How small can Eu²⁶⁺ be?

Eu²⁶⁺ (rubidium-like europium) has 37 electrons and a fixed nucleus, with H = Σᵢ(−½∇ᵢ² − 63/rᵢ) + W (continuum, nonrelativistic, atomic units), where W sums 1/rᵢⱼ over 666 pairs. What do bounds on energies prove about ⟨Σrᵢ⟩, ⟨Σrᵢ²⟩ and ⟨Σ1/rᵢ²⟩ in an exact ground state, of energy E?

Bounds are rounded outwards (lower ones down, upper ones up), as are the two percentages that pin ⟨Σ1/rᵢ²⟩. The gap and percentages come from the printed numbers.

The Hartree–Fock determinant [Kr] 4d ²D gives E ≤ −10107. So for an observable A and any number t, a lower bound L on H + tA gives, in the ground state, t⟨A⟩ ≥ L − E ≥ L + 10107. Smearing the 37 electrons to Gaussians of width s lowers their repulsion, and their difference from a screening charge (charges q shaped like exp(−r²/a²)) has a positive Coulomb energy. Dropping that square gives Onsager's inequality W ≥ Σᵢu(rᵢ) − D, with u(r) = maxₛ[Σq erf(r/√(a² + s²))/r − 1/(√(2π)s)] and D = ΣΣqq′/√(π(a² + a′²)). That leaves independent electrons, whose lowest levels we add up. At t = 0, (q, a) = (1.7, 0.023), (5.8, 0.066), (16.9, 0.18), (12.6, 0.45) gives D ≤ 2672.68 (the unrounded sum of self-energies near 50.1, 203, 633, 141 and cross terms near 159, 179, 53.6, 577, 181, 496). At a few radii, with one term for each Gaussian and the smeared electron's self-energy last, adding the terms as rounded:

r | best s | u(r) | screened charge 63 − ru
0.01 | 0.016 | 66 + 96 + 105 + 32 − 25 = 274 | 60.3
0.02 | 0.018 | 57 + 93 + 105 + 32 − 22 = 265 | 57.7
0.05 | 0.027 | 32.4 + 78.7 + 102.2 + 31.4 − 14.8 = 229.9 | 51.5
0.1 | 0.042 | 16.9 + 53.9 + 93.9 + 31.0 − 9.5 = 186.2 | 44.4
0.2 | 0.071 | 8.5 + 28.9 + 72.3 + 29.3 − 5.6 = 133.4 | 36.3
0.5 | 0.18 | 3.40 + 11.60 + 33.62 + 21.56 − 2.22 = 67.96 | 29.0
1 | 0.41 | 1.70 + 5.80 + 16.87 + 12.35 − 0.97 = 35.75 | 27.3

Lower bounds on the filled levels of −½∇² − 63/r + u are 1s² −1725.58, 2s² −304.68, 2p⁶ −292.53, 3s² −92.24, 3p⁶ −86.72, 3d¹⁰ −76.29, 4s² −39.81, 4p⁶ −37.49, 4d −33.31, so E ≥ −7621.27 − 2672.68 ≥ −10294. That gap, 187 or 1.9% of the upper bound's size, gets divided by t, so t can't be small, while a large t distorts the atom.

The virial theorem puts the kinetic energy at T ≤ 10294. Hardy's inequality gives ⟨Σ1/rᵢ²⟩ ≤ 8T ≤ 82352. Filling oscillator shells, 2 × 1.5 + 6 × 2.5 + 12 × 3.5 + 17 × 4.5 = 136.5, gives ⟨Σrᵢ²⟩ ≥ 136.5²/2T ≥ 0.90. Filling hydrogenic ones gives ⟨Σ1/rᵢ⟩ ≤ 2√((2/2 + 8/8 + 18/18 + 9/32)T) ≤ 368, so ⟨Σrᵢ⟩ ≥ 37²/368 ≥ 3.72. Adding tA to the one-electron potential, and refitting the screening, gives, around the best t:

A | t | L | ⟨A⟩
Σ1/rᵢ² | −0.015 | −10624 | ≤ 34467
Σ1/rᵢ² | −0.03 | −11006 | ≤ 29967
Σ1/rᵢ² | −0.07 | −12454 | ≤ 33529
Σ1/rᵢ² | 0.03 | −9746 | ≥ 12033
Σ1/rᵢ² | 0.07 | −9171 | ≥ 13371
Σ1/rᵢ² | 0.15 | −8330 | ≥ 11846
Σrᵢ | 100 | −9399 | ≥ 7.08
Σrᵢ | 200 | −8604 | ≥ 7.51
Σrᵢ | 500 | −6582 | ≥ 7.05
Σrᵢ² | 100 | −9961 | ≥ 1.46
Σrᵢ² | 200 | −9694 | ≥ 2.06
Σrᵢ² | 500 | −9125 | ≥ 1.96

With the term 200r², (q, a) = (1.6, 0.023), (5.6, 0.064), (17, 0.18), (12.7, 0.3) gives D ≤ 3009.15 and, per electron, the lower bounds 1s² −1712.78, 2s² −289.77, 2p⁶ −278.03, 3s² −69.40, 3p⁶ −64.65, 3d¹⁰ −56.21, 4s² 7.64, 4f⁷ 8.91, so H + tA ≥ −6684.43 − 3009.15 ≥ −9694. Hence ⟨Σrᵢ²⟩ ≥ (−9694 + 10107)/200 ≥ 2.06. Compared with t = 0, this filling has 7 more in 4f, with 6 fewer in 4p and 1 fewer in 4d.

With the term 200r, (q, a) = (1.5, 0.022), (5.4, 0.062), (16.7, 0.17), (13.4, 0.27) gives D ≤ 3184.26 and, per electron, the lower bounds 1s² −1699.08, 2s² −264.81, 2p⁶ −255.17, 3s² −30.92, 3p⁶ −27.25, 3d¹⁰ −21.12, 4f⁹ 52.91, so H + tA ≥ −5419.15 − 3184.26 ≥ −8604. Hence ⟨Σrᵢ⟩ ≥ (−8604 + 10107)/200 ≥ 7.51.

The term −0.03/r² lowers the effective l of s states to √(¼ − 0.06) − ½ = −0.064. Then (q, a) = (1.7, 0.021), (5.9, 0.064), (17.1, 0.18), (12.3, 0.45) gives D ≤ 2721.25 and, per electron, the lower bounds 1s² −1997.18, 2s² −331.68, 2p⁶ −298.92, 3s² −97.90, 3p⁶ −87.92, 3d¹⁰ −76.63, 4s² −41.51, 4p⁶ −37.86, 4d −33.43, so H + tA ≥ −8284.47 − 2721.25 ≥ −11006. Hence ⟨Σ1/rᵢ²⟩ ≤ (−11006 + 10107)/(−0.03) ≤ 29967.

For comparison, per electron in the determinant's (not canonical) orbitals:

subshell | ⟨1/r²⟩ | ⟨r⟩ | ⟨r²⟩
1s | 7825 | 0.0241 | 0.000775
2s | 856 | 0.102 | 0.0123
2p | 285 | 0.0869 | 0.00916
3s | 187 | 0.262 | 0.0783
3p | 62.1 | 0.252 | 0.0732
3d | 35.3 | 0.224 | 0.0584
4s | 54.5 | 0.544 | 0.332
4p | 18.0 | 0.548 | 0.338
4d | 10.0 | 0.546 | 0.340
sum over all 37 | 20399 | 9.97 | 4.29

So ⟨Σ1/rᵢ²⟩, of which 1s supplies 77%, is pinned between 65% and 147% of the determinant's value. The bound on ⟨Σrᵢ⟩ reaches 75% (from T alone, 37%), and that on ⟨Σrᵢ²⟩, of which 4p supplies 47%, reaches 48% (from T alone, 21%). Neither gets an upper bound, since for t < 0 the energy is unbounded below.